Band minimum with Rashba spin–orbit coupling, in a hexagonal lattice with plane group p3m1

A spin-½ particle in the infinite plane has H = p² + 0.3 p₁σy − 0.3 p₂σx + V, where p₁ and p₂ are the components of −i∇ along ∇x and across it (on the side of ∇y), and

V = 0.1 C₁
C₁ = sin x − sin y − sin(x − y)

The coordinates are the phases bᵢ·r of the cell's reciprocal basis, so ∇² = ∂x² + ∂x∂y + ∂y², with energies in units of ħ²b₁²/2m. Reciprocal vectors G = (h, j) have integer entries, and |G|² = h² + hj + j². Bound its least energy E₁ over all Bloch vectors.

Bounds are rounded outwards (lower ones down, upper ones up), and squared distances are rounded up. Percentages come from the printed numbers.

Term by term V ≥ −(0.1×3) = −0.3, and subdividing the cell proves V ≥ v = −0.26. First bound E₀, the least energy of p² + V, whose eigenfunction is positive and so fully symmetric.

function | t = p² | mean square
f₁ = 1 | 0 | 1
f₂ = cos x + cos y + cos(x − y) | 1 | 3/2
f₃ = sin x − sin y − sin(x − y) | 1 | 3/2
f₄ = cos(2x − y) + cos(x − 2y) + cos(x + y) | 3 | 3/2
f₅ = cos 2x + cos 2y + cos(2x − 2y) | 4 | 3/2

C₁f₁ = f₃
Vf₁ = 0.1 f₃
C₁f₃ = (3/2) f₁ − f₂ + f₄ − (1/2) f₅
Vf₃ = 0.15 f₁ − 0.1 f₂ + 0.1 f₄ − 0.05 f₅

Orthogonal to f₁ and f₃, p² + V ≥ t + v ≥ 1 − 0.26 = 0.74. So E = −0.016 is a lower bound if the Schur complement of p² + V − E on f₁ and f₃ is nonnegative. Each other function lowers that by at most the product of its couplings over t + v − E, which leaves [[a, b], [b, c]], with
a = 0.016
c = 1.524 − 0.015/0.756 − 0.015/2.756 − 0.00375/3.756 ≥ 1.4977
b = 0.15
As a > 0 and ac ≥ b², E₀ ≥ −0.016. From above, f₁ + u f₃ has energy (0.3 u + 1.5 u²)/(1 + 1.5 u²), and u = −0.099 gives E₀ ≤ −0.014. More functions give −0.01499 ≤ E₀ ≤ −0.01498.

Without V the least energy is min [p² − 0.3 |p|] = −0.0225, so E₁ ≥ −0.2825. Multiplying the minimizing spinor plane wave by that eigenfunction gives E₁ ≤ E₀ − 0.0225 ≤ −0.0374. Completing squares, H = (p₁ + 0.15σy)² + (p₂ − 0.15σx)² − 0.045 + V. A gauge field, even a matrix one, can't bring the kinetic energy below that of the spinor's modulus, so this diamagnetic inequality gives E₁ ≥ E₀ − 0.045 ≥ −0.0600. Or give a share s of p² to the spin terms and the rest to V, and add the two parts' least energies. These rows include the best of s = 0.1, 0.2, …, 0.9:

s | spin part ≥ | lattice part ≥ | E₁ ≥
0.4 | −0.0563 | −0.0250 | −0.0813
0.6 | −0.0375 | −0.0371 | −0.0746
0.8 | −0.0282 | −0.0702 | −0.0984

V's symmetries, with the spin turned to match, and time reversal leave 1/12 of the zone, a triangle with corners Γ = (0, 0), M = (1/2, 0) and K = (1/3, 1/3). Keep 74 spinor waves, and use H ≥ p² − 0.3 |p| − 0.26 on the rest, with |p| ≥ |G| − max |k|, in a Schur complement at energy 0.4, to get a lower matrix. Cut the domain into cells, and let μ be the lower matrix's least eigenvalue at k, which is at most the lowest band there. For any point c, μ − |k − c|² is concave in k, so its least value at the corners bounds the whole cell. With rounded entries, eight triangles give E₁ ≥ −0.0396:

corners | μ there | c | squared distance to c | least difference
Γ, (1/8, 0), (1/12, 1/12) | −0.0165, −0.0376, −0.0382 | (0.1, 0.05) | 0.0175, 0.0019, 0.0009 | −0.0395
(1/12, 1/12), (1/6, 1/24), (1/6, 1/6) | −0.0382, −0.0367, −0.0199 | (0.11, 0.07) | 0.0006, 0.0025, 0.0181 | −0.0392
(1/8, 0), (7/48, 1/48), (1/12, 1/12) | −0.0376, −0.0382, −0.0382 | (0.11, 0.05) | 0.0020, 0.0011, 0.0010 | −0.0396
(1/8, 0), (1/4, 0), (1/6, 1/24) | −0.0376, −0.0286, −0.0367 | (0.14, 0.02) | 0.0010, 0.0103, 0.0018 | −0.0389
(7/48, 1/48), (1/6, 1/24), (1/12, 1/12) | −0.0382, −0.0367, −0.0382 | (0.11, 0.05) | 0.0011, 0.0029, 0.0010 | −0.0396
(1/6, 1/24), (1/4, 0), (1/6, 1/6) | −0.0367, −0.0286, −0.0199 | (1/6, 1/24) | 0, 0.0053, 0.0157 | −0.0367
(1/6, 1/6), M, K | −0.0199, 0.0774, 0.1043 | (1/6, 1/6) | 0, 0.0834, 0.0834 | −0.0199
(1/4, 0), M, (1/6, 1/6) | −0.0286, 0.0774, −0.0199 | (0.23, 0.05) | 0.0019, 0.0619, 0.0103 | −0.0305

Ritz's value at about (0.087, 0.086), found by the bisection below, gives E₁ ≤ −0.038204. The slack is the distance to the best upper bound, as a share of E₀ − E₁ ≈ 0.0232. Now bisect the worst cell repeatedly, each half keeping its parent's bound if that is better. Here the corner values and distances aren't rounded.

method | E₁ ≥ | slack | time
diamagnetic | −0.0600 | 94% | –
sharing, s = 0.6 | −0.0746 | 157% | –
one triangle | −0.0504 | 53% | 7 ms
eight triangles | −0.0393 | 4.7% | 74 ms
30 triangles | −0.03840 | 0.84% | 0.3 s
120 triangles | −0.038216 | 0.052% | 1.0 s
500 triangles | −0.038205 | 0.0043% | 4.5 s

So −0.038205 ≤ E₁ ≤ −0.038204. At Γ the band is at least −0.0165, so the minimum isn't there. The spin terms gain between 1.03 and 1.04 times what they do without V. At other couplings:

spin–orbit terms times | E₀ − E₁ | without V | a near-best k
0.5 | [0.0057, 0.0058] | 0.0056 | (0.05, 0.03)
1 | [0.0232, 0.0233] | 0.0225 | (0.09, 0.09)
1.5 | [0.0524, 0.0525] | 0.0506 | (0.13, 0.13)